Certifying the spin gap of an open chain of 6 sites in the attractive Hubbard model

The six sites have one orbital each, and the five bonds are 1–2–3–4–5–6. The Hamiltonian is H = −t Σ hᵢⱼ + U Σ nᵢ↑nᵢ↓, where hᵢⱼ = Σσ (c†ᵢσ cⱼσ + h.c.) hops along a bond. Here t = 1 and U = −4, so energies are in units of t.

For four electrons in this finite lattice model, E(S) is the lowest energy with total spin S. Which spin lies lowest, and by how much?

Bounds are rounded outwards (lower ones down, upper ones up). Gaps and percentages come from the rounded numbers.

The one-electron levels are ±1.802, ±1.247 and ±0.445, so four free electrons close a shell below a gap of 0.802. Site by site, the frontier orbitals are (0.42, 0.52, 0.23, −0.23, −0.52, −0.42) at −1.247 and (0.52, 0.23, −0.42, −0.42, 0.23, 0.52) at −0.445. Lieb's theorem for attraction gives a singlet ground state, but not the size of the gap.

S | multiplets | free electrons | E(S) ≤ (numerical eigenvector)
0 | 105 | −6.10 | −10.691
1 | 105 | −5.30 | −8.063
2 | 15 | −3.05 | −3.048

The trial states suggest Δ = E(1) − E(0) ≈ 2.628, but a positive lower bound on Δ needs a lower bound on E(1) above −10.691. We minimize ⟨H⟩ over moments for which ⟨A†B⟩ is a positive semidefinite matrix, and verify the dual solution in interval arithmetic. The sector enters as ⟨A†Z⟩ = 0 for Z = Σnᵢ − 4 and the total Sᶻ − S and S⁺, which annihilate a multiplet's top state. Operators that lead to an impossible sector are set to annihilate the state. Moments are averaged over the symmetry (1↔6, 2↔5, 3↔4). Rung 0 draws A and B from 1, cᵢσ, nᵢ, nᵢ↑nᵢ↓, cᵢ↑cᵢ↓ and the spins Sᵢ, and each later rung adds a family, all together with adjoints, spin-rotated images and i ↔ j.

rung | added | moments | seconds | E(0) ≥ | E(1) ≥ | Δ ≥ | Δ ≤
0 | – | 66 and 117 | 0.07 | −14.098 | −9.296 | 1.395 | 6.035
1 | nᵢ↓cᵢ↑ on the 6 sites | 90 and 165 | 0.1 | −10.999 | −8.529 | 2.162 | 2.936
2 | c†ⱼ↓cᵢ↑cᵢ↓ on the 5 bonds | 148 and 281 | 0.2 | −10.943 | −8.325 | 2.366 | 2.880
3 | nᵢcⱼ↑ on the 5 bonds | 236 and 453 | 0.3 | −10.763 | −8.125 | 2.566 | 2.700
4 | c†ᵢσ cⱼσ′ and cᵢσ cⱼσ′ on the 5 bonds | 294 and 609 | 0.7 | −10.756 | −8.123 | 2.568 | 2.693
5 | c†ₖ↓cᵢ↑cᵢ↓ on the 4 pairs i, k two bonds apart | 363 and 748 | 0.9 | −10.729 | −8.111 | 2.580 | 2.666
6 | nᵢcₖ↑ on the 4 pairs i, k two bonds apart | 438 and 897 | 1.4 | −10.715 | −8.094 | 2.597 | 2.652
7 | Sᶻᵢcⱼ↑ + S⁻ᵢcⱼ↓ on the 5 bonds | 572 and 1172 | 2.5 | −10.704 | −8.074 | 2.617 | 2.641

Rung 0 is the first to prove Δ > 0, and the last bracket is 0.91% as wide as the expected gap. For the other spins, a certified diagonalization gives E(2) ≥ −3.049. So the ground state is a singlet, and these bounds put every other spin at least 2.617 higher. Here the sectors are small enough for verified Cholesky factorizations of H − E. With the numerical eigenvectors they give −10.6915 ≤ E(0) ≤ −10.6914 and −8.0637 ≤ E(1) ≤ −8.0636, so 2.6277 ≤ Δ ≤ 2.6279. The differences of each rung's two lower bounds, 2.470, 2.618, 2.638, 2.633, 2.618, 2.621 and 2.630 from rung 1 on, are only estimates. At rung 7, a rotation-invariant mixture with only ⟨S²⟩ ≥ 2 has 572 moments and gives E(1) ≥ −9.317, a loss of 1.243. Keeping Sᶻ = 1 but dropping the condition on S⁺ gives −8.074, with no loss at these digits.

Some uncertified moments at rung 7, beside the symmetry-averaged trial states', are:

moment | S = 0, optimum | S = 0, trial | S = 1, optimum | S = 1, trial
⟨Sᶻ₁⟩ | 0.000 | 0.000 | 0.166 | 0.166
⟨Sᶻ₂⟩ | 0.000 | 0.000 | 0.195 | 0.196
⟨Sᶻ₃⟩ | 0.000 | 0.000 | 0.139 | 0.139
⟨h₁₂⟩ | 0.874 | 0.884 | 0.948 | 0.952
⟨h₂₃⟩ | 1.105 | 1.110 | 0.867 | 0.864
⟨h₃₄⟩ | 0.623 | 0.586 | 1.091 | 1.096
electrons per orbital at −1.802 | 1.692 | 1.685 | 1.841 | 1.845
electrons per orbital at −1.247 | 1.533 | 1.543 | 0.998 | 0.993
electrons per orbital at −0.445 | 0.306 | 0.295 | 0.925 | 0.932
electrons per orbital at 0.445 | 0.178 | 0.183 | 0.101 | 0.095

For other values of U the first rungs give these lower bounds on Δ.

U | E(0) ≤ | E(1) ≤ | difference | rung 1 | rung 2 | rung 3 | rung 4 | rung 5 | rung 6 | rung 7
−8 | −17.536 | −11.646 | 5.890 | 5.141 | 5.443 | 5.772 | 5.775 | 5.788 | 5.815 | 5.862
−2 | −7.967 | −6.510 | 1.457 | 1.254 | 1.346 | 1.433 | 1.434 | 1.441 | 1.448 | 1.453
1 | −5.477 | −4.851 | 0.626 | 0.560 | 0.590 | 0.616 | 0.618 | 0.621 | 0.623 | 0.624
2 | −5.017 | −4.510 | 0.507 | 0.304 | 0.384 | 0.470 | 0.479 | 0.489 | 0.497 | 0.503
4 | −4.422 | −4.063 | 0.359 | −0.107 | 0.015 | 0.255 | 0.282 | 0.303 | 0.325 | 0.347
8 | −3.864 | −3.646 | 0.218 | −0.531 | −0.436 | 0.032 | 0.075 | 0.101 | 0.150 | 0.195
16 | −3.486 | −3.366 | 0.120 | −0.823 | −0.770 | −0.124 | −0.072 | −0.052 | 0.039 | 0.090